Delsarte–Yudin bounds for 60 particles on the sphere S² with the flat-topped repulsion exp(−(r/1.5)³)

N = 60 classical particles lie on the unit sphere in ℝ³, and r is the chord between two. The energy E sums exp(−(r/1.5)³) over all 1770 pairs, and E₀ is its minimum. Particles may coincide.

Bounds, including those on the energy's second difference in N, are rounded outwards (lower ones down, upper ones up). Gaps and the slack on the trial come from the printed bounds.

Write exp(−(r/1.5)³) as f(t), with t = x·y = 1 − r²/2. The zonal polynomials of S² are P₁ = t, P₂ = (3t² − 1)/2, P₃ = (5t³ − 3t)/2, P₄ = (35t⁴ − 30t² + 3)/8, P₅ = (63t⁵ − 70t³ + 15t)/8, … By the addition theorem, each structure factor S_k = 1 + (1/30) Σ_pairs P_k(t) is a sum of squares. For h = Σ c_k P_k,
E = 1800 c₀ − 30 h(1) + Σ_pairs (f − h) + 30 Σ_(k≥1) c_k S_k,
so E₀ ≥ 1800 c₀ − 30 h(1) if h ≤ f and c₁, c₂, … ≥ 0. Numerically f = 0.484 + 0.498 P₁ + 0.0874 P₂ − 0.0371 P₃ − 0.0220 P₄ − 0.00592 P₅ − 0.00167 P₆ + … The negative P₃ term rules out h = f.

Linear programs find h, and interval arithmetic proves h ≤ f. The dual optimum (uncertified) gives a particle w partners at each contact point t, and its first negative S_k shows the least degree worth trying next.
degree | t (w) with w ≥ 0.01 | f(t) | lower bound | next S_k ≤ −0.002 (k ≤ 30) | seconds
1 | −0.017 (59) | 0.423 | 749.4 | S₂ = −28 | 0.06
2 | −0.333 (45), 1 (14) | 0.275, 1 | 791.516645 | – | 0.04

The best of 300 descents puts the particles on 4 sites, to within r = 0.02: 4 sites holding 15. Pairs of sites lie at t = −1/3 (×6). Its S_k start 0, 0, 33, 16, 0, 24. Its verified energy gives 791.516645 ≤ E₀ ≤ 791.516646. Random positions average 856.79, so the correlation energy (the amount that the upper bound saves) is 65.27. Relative to the correlation energy, the gap is 65% at degree 1 and under 0.0001% at 2.

A short certificate is exactly
h = 0.45639 + 0.4715 P₁ + 0.0721 P₂,
with h ≤ f proved on 18 subintervals. It has h(1) = 0.99999 against f(1) = 1, so E₀ ≥ 791.5023. Its slack on the trial is 0.0143. From unrounded values, the S_k supply under 0.1% of that. The table shares out the rest, assigning the trial's pairs to the nearest local minimum of f − h.
t | P₁, P₂ | f | h | pairs | share of slack
−0.334 | −0.334, −0.333 | 0.27493 | 0.27492 | 1350 | 70.7%
1 | 1, 1 | 1.00000 | 0.99999 | 420 | 29.3%

The same h gives E₀ ≥ 0.228195N² − 0.499995N for every N.
N | lower | trial's sites × occupancy | upper
58 | 738.648 | 2×15 + 2×14 | 738.870
59 | 764.847 | 3×15 + 1×14 | 765.014
60 | 791.5023 | 4×15 | 791.516646
61 | 818.613 | 1×16 + 3×15 | 818.787
62 | 846.181 | 2×16 + 2×15 | 846.405
With the best bounds for 60, this puts E₀(61) − 2E₀(60) + E₀(59) between 0.42 and 0.77.

Must particles come close? If all pairs have r ≥ r₀, h ≤ f is only needed there, and degree 30 gives E ≥ 791.5972 for r₀ = 0.02. That exceeds the upper bound, so every ground state has a pair with r < 0.02.